Sharing out the kinetic energy in HeH₇⁸⁺ as a piece of the honeycomb lattice

Nuclei 1–8, of charges 1, 2, 1, 1, 1, 1, 1, 1, are fixed in the xy plane at (0,2), (2,2), (3,1), (3,3), (5,1), (5,3), (6,0) and (6,4), with x in units of 0.25 and y in units of 0.25√3. An electron in ℝ³, at distances r₁, …, r₈ from them, has H = −½Δ − 1/r₁ − 2/r₂ − 1/r₃ − … − 1/r₈ in atomic units. How well do fragments of fewer than 8 nuclei bound its ground energy E from below?

Bounds are rounded outwards (lower ones down, upper ones up). Gaps, and the percentages of them closed, come from the printed bounds.

The point group C₂v makes the sites within {3,4}, {5,6} and {7,8} equivalent. The distances are
site | to 1 | to 2 | to 3 | to 4 | to 5 | to 6 | to 7 | to 8
1 | 0 | 0.5 | 0.866 | 0.866 | 1.32 | 1.32 | 1.73 | 1.73
2 | 0.5 | 0 | 0.5 | 0.5 | 0.866 | 0.866 | 1.32 | 1.32
3 | 0.866 | 0.5 | 0 | 0.866 | 0.5 | 1 | 0.866 | 1.5
5 | 1.32 | 0.866 | 0.5 | 1 | 0 | 0.866 | 0.5 | 1.32
7 | 1.73 | 1.32 | 0.866 | 1.5 | 0.5 | 1.32 | 0 | 1.73

If H is an average of Hamiltonians with charges on fewer sites, E is at least the average of their ground energies, since H's ground state is a trial state for each of these fragments. If each fragment's weight is shared among its images under C₂v, it's enough to match the total charges 1 on {1}, 2 on {2}, 2 on {3,4}, 2 on {5,6} and 2 on {7,8}. Single atoms do best with charge 9 each and the weights 1/9, 2/9, 2/9, 2/9 and 2/9, which gives E ≥ −40.5. For more sites, a search with linear programs picks weights, and charges in steps of 0.5. Beyond pairs it skips some sets of sites, favouring the most spread out. Pairs are certified in spheroidal coordinates, larger fragments by Birman–Schwinger.

With nearest-neighbour pairs:
−½Δ − 5/r₁ − 4/r₂ (sites 0.5 apart) ≥ −21.56, weight 1/5
−½Δ − 4/r₂ − 5/r₃ (sites 0.5 apart) ≥ −21.56, weight 3/10
−½Δ − 5/r₃ − 4/r₅ (sites 0.5 apart) ≥ −21.56, weight 1/10
−½Δ − 4/r₅ − 5/r₇ (sites 0.5 apart) ≥ −21.56, weight 2/5
The charges add up: (1/5)(5) = 1 on {1}; (1/5)(4) + (3/10)(4) = 2 on {2}; (3/10)(5) + (1/10)(5) = 2 on {3,4}; (1/10)(4) + (2/5)(4) = 2 on {5,6}; (2/5)(5) = 2 on {7,8}. So E ≥ −(1/5)(21.56) − (3/10)(21.56) − (1/10)(21.56) − (2/5)(21.56) ≥ −21.56.

With all pairs:
−½Δ − 4.5/r₁ − 4.5/r₅ (sites 1.32 apart) ≥ −13.78, weight 2/9
−½Δ − 4.5/r₂ − 4.5/r₇ (sites 1.32 apart) ≥ −13.78, weight 4/9
−½Δ − 4.5/r₃ − 4.5/r₄ (sites 0.866 apart) ≥ −16.32, weight 1/9
−½Δ − 4.5/r₃ − 4.5/r₆ (sites 1 apart) ≥ −15.32, weight 2/9
The charges add up: (2/9)(4.5) = 1 on {1}; (4/9)(4.5) = 2 on {2}; (1/9)(9) + (2/9)(4.5) = 2 on {3,4}; (2/9)(4.5) + (2/9)(4.5) = 2 on {5,6}; (4/9)(4.5) = 2 on {7,8}. So E ≥ −(2/9)(13.78) − (4/9)(13.78) − (1/9)(16.32) − (2/9)(15.32) ≥ −14.41.

With triples:
−½Δ − 2.5/r₁ − 3/r₃ − 3/r₄ (sites 0.866, 0.866, 0.866 apart) ≥ −12.20, weight 1/3
−½Δ − 3.5/r₁ − 3/r₅ − 3/r₆ (sites 1.32, 1.32, 0.866 apart) ≥ −11.75, weight 1/21
−½Δ − 3.5/r₂ − 3/r₅ − 3/r₆ (sites 0.866, 0.866, 0.866 apart) ≥ −14.21, weight 1/273
−½Δ − 3/r₂ − 2.5/r₅ − 3/r₈ (sites 0.866, 1.32, 1.32 apart) ≥ −10.30, weight 4/13
−½Δ − 3/r₂ − 3/r₅ − 3.5/r₈ ≥ −11.75, weight 1/39
−½Δ − 3.5/r₂ − 3/r₅ − 3.5/r₈ ≥ −12.92, weight 11/39
The charges add up: (1/3)(2.5) + (1/21)(3.5) = 1 on {1}; (1/273)(3.5) + (4/13)(3) + (1/39)(3) + (11/39)(3.5) = 2 on {2}; (1/3)(6) = 2 on {3,4}; (1/21)(6) + (1/273)(6) + (4/13)(2.5) + (1/39)(3) + (11/39)(3) = 2 on {5,6}; (4/13)(3) + (1/39)(3.5) + (11/39)(3.5) = 2 on {7,8}. So E ≥ −(1/3)(12.20) − (1/21)(11.75) − (1/273)(14.21) − (4/13)(10.30) − (1/39)(11.75) − (11/39)(12.92) ≥ −11.80.

With quadruples:
−½Δ − 0.5/r₁ − 3/r₂ − 2/r₅ − 2/r₆ (sites 0.5, 1.32, 1.32, 0.866, 0.866, 0.866 apart) ≥ −10.35, weight 1/7
−½Δ − 1/r₁ − 3/r₂ − 2.5/r₅ − 2.5/r₆ ≥ −12.57, weight 2/7
−½Δ − 2/r₁ − 2.5/r₃ − 3/r₄ − 2.5/r₇ (sites 0.866, 0.866, 1.73, 0.866, 0.866, 1.5 apart) ≥ −12.53, weight 1/7
−½Δ − 2.5/r₁ − 2.5/r₃ − 3/r₄ − 2.5/r₇ ≥ −13.26, weight 1/7
−½Δ − 2.5/r₂ − 1.5/r₃ − 1.5/r₇ − 3/r₈ (sites 0.5, 1.32, 1.32, 0.866, 1.5, 1.73 apart) ≥ −9.62, weight 2/7
The charges add up: (1/7)(0.5) + (2/7)(1) + (1/7)(2) + (1/7)(2.5) = 1 on {1}; (1/7)(3) + (2/7)(3) + (2/7)(2.5) = 2 on {2}; (1/7)(5.5) + (1/7)(5.5) + (2/7)(1.5) = 2 on {3,4}; (1/7)(4) + (2/7)(5) = 2 on {5,6}; (1/7)(2.5) + (1/7)(2.5) + (2/7)(4.5) = 2 on {7,8}. So E ≥ −(1/7)(10.35) − (2/7)(12.57) − (1/7)(12.53) − (1/7)(13.26) − (2/7)(9.62) ≥ −11.51.

All 8 nuclei together, with 11 Sturmian shells each, give −11.086 ≤ E ≤ −11.071 in 1.6 s. Gaps are measured from −11.071.
fragments | site sets tried | lower | gap/(−E) | previous gap closed | added time
atoms | 5 | −40.5 | 266% | – | –
nearest-neighbour pairs | 4 | −21.56 | 95% | 64% | 0.2 s
all pairs | 16 | −14.41 | 30% | 68% | 0.3 s
triples | 14 | −11.80 | 6.6% | 78% | 15 s
quadruples | 13 | −11.51 | 4.0% | 40% | 36 s

By weight, the chosen pairs are 1.20 apart, against 1.02 over all 28 pairs. Searching again without one pair and its equivalents takes −14.41 to −14.86 for {2,7}, −14.75 for {1,5}, −14.58 for {3,4} and −14.52 for {3,6}. The pair bound lets each fragment choose its own state, with these uncertified moments:
state | ⟨−½Δ⟩ | ⟨1/r⟩ at 1 | ⟨1/r⟩ at 2 | ⟨1/r⟩ at 3,4 | ⟨1/r⟩ at 5,6 | ⟨1/r⟩ at 7,8
{1,5}, charges 4.5, 4.5 | 9.27 | 2.56 | – | – | 2.56 | –
{2,7}, charges 4.5, 4.5 | 9.27 | – | 2.56 | – | – | 2.56
{3,4}, charges 4.5, 4.5 | 8.90 | – | – | 2.80 | – | –
{3,6}, charges 4.5, 4.5 | 8.84 | – | – | 2.68 | 2.68 | –
all 8 | 3.7 | 1.46 | 2.51 | 1.89 | 1.39 | 0.865
On average they pay 9.13 of kinetic energy for 23.5 of attraction, where the real state pays 3.7 for 14.8.